Three spin-½ fermions in a tilted box, in one dimension

Three spin-½ fermions (ħ = m = 1) move in the continuum between hard walls at x = ±6, in the potential v(x) = 0.5x. They have the Rydberg-dressed repulsion w(r) = 1/[1 + r⁶]. E is the lowest doublet, and E′ the lowest quartet.

Bounds, including those on one-particle levels, are rounded outwards (lower ones down, upper ones up). Gaps come from the printed numbers.

The lowest one-particle levels are:
orbital | free wavenumber | energy to first order in v | certified at least
1 | (1/12)π | 0.034 + 0 | −1.831
2 | (1/6)π | 0.137 + 0 | −0.957
3 | (1/4)π | 0.308 + 0 | −0.240
4 | (1/3)π | 0.548 + 0 | 0.393
5 | (5/12)π | 0.857 + 0 | 0.972
Dropping w gives E ≥ −2 × 1.831 − 0.957 = −4.619.

A preliminary trial state gives E ≤ −3.58. Bazley's inequality w ≥ P[P(w + c)⁻¹P]⁻¹P − c holds for any projection P and shift c > 0. If P keeps the orbital products with energy under the cutoff −3.58 + 3c, all others stay at or above −3.58, and a finite matrix gives the bound. Projected singly, the pairs in the orbitals (1,1,2), even or odd under exchange, would trade means for harmonic means:
pair | number | ⟨w⟩ | 1/⟨1/(w + 0.15)⟩ − 0.15
(1,1) even | 1 | 0.694 | 0.392
(1,2) odd | 1.5 | 0.342 − 0.175 ≈ 0.167 | 0.062
(1,2) even | 0.5 | 0.342 + 0.175 ≈ 0.517 | 0.187
First order is about −4.619 + 0.694 + 1.5 × 0.167 + 0.5 × 0.517 ≈ −3.416. The cutoff −3.13 keeps four doublets and gives −3.921. The best trial state's main configurations in the first eight orbitals have these uncertified weights.
orbitals | energy | in that matrix's lowest state | in the best trial state
(1,1,2) | −2 × 1.831 − 0.957 = −4.619 | 0.9129 | 0.8404
(1,1,3) | −2 × 1.831 − 0.240 = −3.902 | 0.0759 | 0.1396
(2,2,3) | −2 × 0.957 − 0.240 = −2.154 | left out | 0.0048
(1,2,4) | −1.831 − 0.957 + 0.393 = −2.395 | left out | 0.0045
(1,2,3) | −1.831 − 0.957 − 0.240 = −3.028 | left out | 0.0023
(2,3,3) | −0.957 − 2 × 0.240 = −1.437 | left out | 0.0016
(1,2,5) | −1.831 − 0.957 + 0.972 = −1.816 | left out | 0.0015
all others | – | 0.0112 | 0.0053

Rayleigh–Ritz gives upper bounds, and gaps are relative to w's effect, 1.03.
c | cutoff | states | lower | upper | gap | time
0.15 | −3.13 | 4 | −3.93 | −3.53 | 39% | 40 ms
0.5 | −2.08 | 12 | −3.69 | −3.56 | 13% | 50 ms
1 | −0.58 | 31 | −3.624 | −3.583 | 4.0% | 60 ms
2 | 2.42 | 133 | −3.5969 | −3.5902 | 0.65% | 80 ms
3 | 5.42 | 325 | −3.5939 | −3.5910 | 0.28% | 0.14 s
5 | 11.42 | 965 | −3.5926 | −3.5912 | 0.14% | 0.75 s
So −3.5926 ≤ E ≤ −3.5912. The trial state has ⟨Σw⟩ ≈ 0.874 and largest natural occupations 1.980, 1.000, 0.015, 0.004.

The same method encloses the other state.
state | bound without w | main orbitals and weight | lower | upper | minus E
lowest quartet | −3.028 | (1,2,3), 93% | −2.64998 | −2.64964 | [0.94122, 0.94296]

Other repulsions give:
w | E | E′ − E
0.1/[1 + r⁶] | [−4.49968, −4.49962] | [1.51680, 1.51688]
0.25/[1 + r⁶] | [−4.32974, −4.32945] | [1.40962, 1.40996]
0.5/[1 + r⁶] | [−4.06471, −4.06379] | [1.24182, 1.24289]
1.5/[1 + r⁶] | [−3.1924, −3.1869] | [0.68160, 0.68799]